Order of two Bloch levels at k = (0, 1, 0) in a base-centred orthorhombic lattice with space group Aea2

A particle in the infinite continuum has H = −∇² + V, with

V = 1.5 C₁ − C₂ + 0.8 C₃
C₁ = cos x cos y cos z
C₂ = sin x sin 2y
C₃ = sin 2z

The coordinates are the phases bᵢ·r of the conventional cell's reciprocal basis, so ∇² = ∂x² + 0.75∂y² + 1.25∂z², with energies in units of ħ²b₁²/2m. Reciprocal vectors G = (h, j, l) have integer entries with j + l even, and |G|² = h² + 0.75j² + 1.25l².

At Bloch vector k = (0, 1, 0), sector A is even under (x, y, z) → (x + π, −y + π, z), and odd under (−x + π, y + π, z). Sector B is odd under (−x + π, y + π, z) and (x + π, −y + π, z). Bound their lowest levels, E_A and E_B, and Δ = E_B − E_A.

Bounds are rounded outwards (lower ones down, upper ones up). Percentages, and bounds on Δ for this V, come from the printed numbers.

Term by term V ≥ −(1.5×1 + 1×1 + 0.8×1) = −3.3, and subdividing the cell proves V ≥ v = −2.13.

Sector A has symmetrized waves of kinetic energy 0.75, 1.75, 4.75, …, of which eleven are needed.

function | kinetic energy t | mean square
f₁ = sin y | 0.75 | 1/2
f₂ = sin x cos y | 1.75 | 1/4
f₃ = cos 2x sin y | 4.75 | 1/4
f₄ = sin 2x cos z | 5.25 | 1/4
f₅ = cos x sin 2y cos z | 5.25 | 1/8
f₆ = sin y sin 2z | 5.75 | 1/4
f₇ = sin x cos y sin 2z | 6.75 | 1/8
f₈ = sin 3y | 6.75 | 1/2
f₉ = sin x cos 3y | 7.75 | 1/4
f₁₀ = sin 2x cos 2y cos z | 8.25 | 1/8
f₁₁ = cos 2x sin 3y | 10.75 | 1/4

C₁f₁ = (1/2) f₅
C₂f₁ = (1/2) f₂ − (1/2) f₉
C₃f₁ = f₆
Vf₁ = −0.5 f₂ + 0.75 f₅ + 0.8 f₆ + 0.5 f₉
C₁f₂ = (1/4) f₄ + (1/4) f₁₀
C₂f₂ = (1/4) f₁ − (1/4) f₃ + (1/4) f₈ − (1/4) f₁₁
C₃f₂ = f₇
Vf₂ = −0.25 f₁ + 0.25 f₃ + 0.375 f₄ + 0.8 f₇ − 0.25 f₈ + 0.375 f₁₀ + 0.25 f₁₁

So f₁ has energy θ = 0.75, and squared couplings (after normalization) w₂ = 0.5²/2 = 0.125, w₅ = 0.75²/4 = 0.140625, w₆ = 0.8²/2 = 0.32 and w₉ = 0.5²/2 = 0.125. Orthogonal to f₁ and f₂, H ≥ t + v ≥ 4.75 − 2.13 = 2.62. So E = 0.45 is a lower bound if the Schur complement of H − E on f₁ and f₂ is nonnegative. Each other function lowers that by at most the product of its couplings over t + v − E, which leaves 1/2 × [[a, b], [b, c]], with
a = 0.3 − 0.140625/2.67 − 0.32/3.17 − 0.125/5.17 ≥ 0.122
c = 0.65 − 0.03125/2.17 − 0.0703125/2.67 − 0.2225/4.17 − (9/256)/5.67 − 0.03125/8.17 ≥ 0.545
b = −0.25
As a > 0 and ac ≥ b², E_A ≥ 0.45. From above, f₁ + u f₂ has energy (0.75 − 0.5 u + 0.875 u²)/(1 + 0.5 u²), and u = 0.45 gives E_A ≤ 0.64.

Sector B starts at t = 0.75, 1.75, 2.25, …, of which twelve are needed.

function | t | mean square
g₁ = cos y | 0.75 | 1/2
g₂ = sin x sin y | 1.75 | 1/4
g₃ = cos x cos z | 2.25 | 1/4
g₄ = cos x sin z | 2.25 | 1/4
g₅ = cos 2x cos y | 4.75 | 1/4
g₆ = cos x cos 2y cos z | 5.25 | 1/8
g₇ = cos y cos 2z | 5.75 | 1/4
g₈ = cos y sin 2z | 5.75 | 1/4
g₉ = sin x sin 3y | 7.75 | 1/4
g₁₀ = sin 2x sin 2y cos z | 8.25 | 1/8
g₁₁ = cos 2x cos y cos 2z | 9.75 | 1/8
g₁₂ = cos x sin 3z | 12.25 | 1/4

C₁g₁ = (1/2) g₃ + (1/2) g₆
C₂g₁ = (1/2) g₂ + (1/2) g₉
C₃g₁ = g₈
Vg₁ = −0.5 g₂ + 0.75 g₃ + 0.75 g₆ + 0.8 g₈ − 0.5 g₉
C₁g₃ = (1/4) g₁ + (1/4) g₅ + (1/4) g₇ + (1/4) g₁₁
C₂g₃ = (1/2) g₁₀
C₃g₃ = (1/2) g₄ + (1/2) g₁₂
Vg₃ = 0.375 g₁ + 0.4 g₄ + 0.375 g₅ + 0.375 g₇ − 0.5 g₁₀ + 0.375 g₁₁ + 0.4 g₁₂

Here θ = 0.75, and w₂ = 0.5²/2 = 0.125, w₃ = 0.75²/2 = 0.28125, w₆ = 0.75²/4 = 0.140625, w₈ = 0.8²/2 = 0.32 and w₉ = 0.5²/2 = 0.125. Keeping g₁ and g₃, with E = −0.51 below 1.75 − 2.13:
a = 1.26 − 0.125/0.13 − 0.140625/3.63 − 0.32/4.13 − 0.125/6.13 ≥ 0.161
c = 1.38 − 0.08/0.63 − 0.0703125/3.13 − 0.0703125/4.13 − 0.0625/6.63 − (9/256)/8.13 − 0.08/10.63 ≥ 1.192
b = 0.375
As a > 0 and ac ≥ b², E_B ≥ −0.51. From above, g₁ + u g₃ has energy (0.75 + 0.75 u + 1.125 u²)/(1 + 0.5 u²), and u = −0.45 gives E_B ≤ 0.59.

So far −1.15 ≤ Δ ≤ 0.14, which leaves the order open. Now let P project on a sector's n functions of least kinetic energy, listed above or not. Ritz's upper bound ignores the rest. Schur's lower bound keeps the couplings to them, but lowers V to −2.13 among them. Aronszajn's lowers W = V + 2.13 ≥ 0 to WP(PWP)⁻¹PW, and also bounds the second level, which Temple's inequality needs.

sector | n | Ritz (upper) | Schur | Aronszajn | Temple | (upper − best lower)/splitting | time
A | 1 | 0.75 | −0.50 | −0.43 | no bound | 780% | 5 ms
A | 3 | 0.64 | 0.45 | 0.47 | 0.01 | 112% | 4 ms
A | 7 | 0.61 | 0.47 | 0.48 | 0.15 | 86% | 5 ms
A | 18 | 0.5224 | 0.5208 | 0.5208 | 0.5082 | 1.1% | 6 ms
A | 41 | 0.52122 | 0.52106 | 0.52106 | 0.51899 | 0.11% | 10 ms
A | 91 | 0.52108202 | 0.52108172 | 0.52108173 | 0.52107415 | 0.00019% | 21 ms
B | 1 | 0.75 | −0.55 | −0.45 | no bound | 794% | 4 ms
B | 4 | 0.49 | 0.31 | 0.32 | −0.10 | 112% | 4 ms
B | 9 | 0.398 | 0.360 | 0.362 | 0.225 | 24% | 5 ms
B | 20 | 0.3735 | 0.3691 | 0.3693 | 0.3397 | 2.8% | 6 ms
B | 44 | 0.37001 | 0.36986 | 0.36986 | 0.36796 | 0.099% | 10 ms
B | 99 | 0.3698771 | 0.3698755 | 0.3698755 | 0.3698417 | 0.0011% | 26 ms

Hence −0.15120652 ≤ Δ ≤ −0.15120463, and B is lower. Among all the levels at this k (uncertified), E_A is band 2 and E_B is band 1.

First-order perturbation theory gives Δ = 0, missing the splitting. Second order gives 0.75 − 0.125/1 − 0.140625/4.5 − 0.32/5 − 0.125/7 ≈ 0.5119 for A, which is provably too low, by about 6.1% of |Δ|. For B it gives 0.75 − 0.125/1 − 0.28125/1.5 − 0.140625/4.5 − 0.32/5 − 0.125/7 ≈ 0.3244, which is provably too low, by about 30% of |Δ|.

By Hellmann–Feynman, ⟨C⟩ is a level's slope in that term's amplitude. Every term has mean 0 in f₁ and g₁. The means in the converged states are uncertified, and the last column is proved.

term | mean in state A | in state B | Δ without the term
C₁ | −0.04 | −0.24 | [−0.000001, 0.000001]
C₂ | 0.25 | 0.20 | [−0.183, −0.182]
C₃ | −0.16 | −0.18 | [−0.144, −0.143]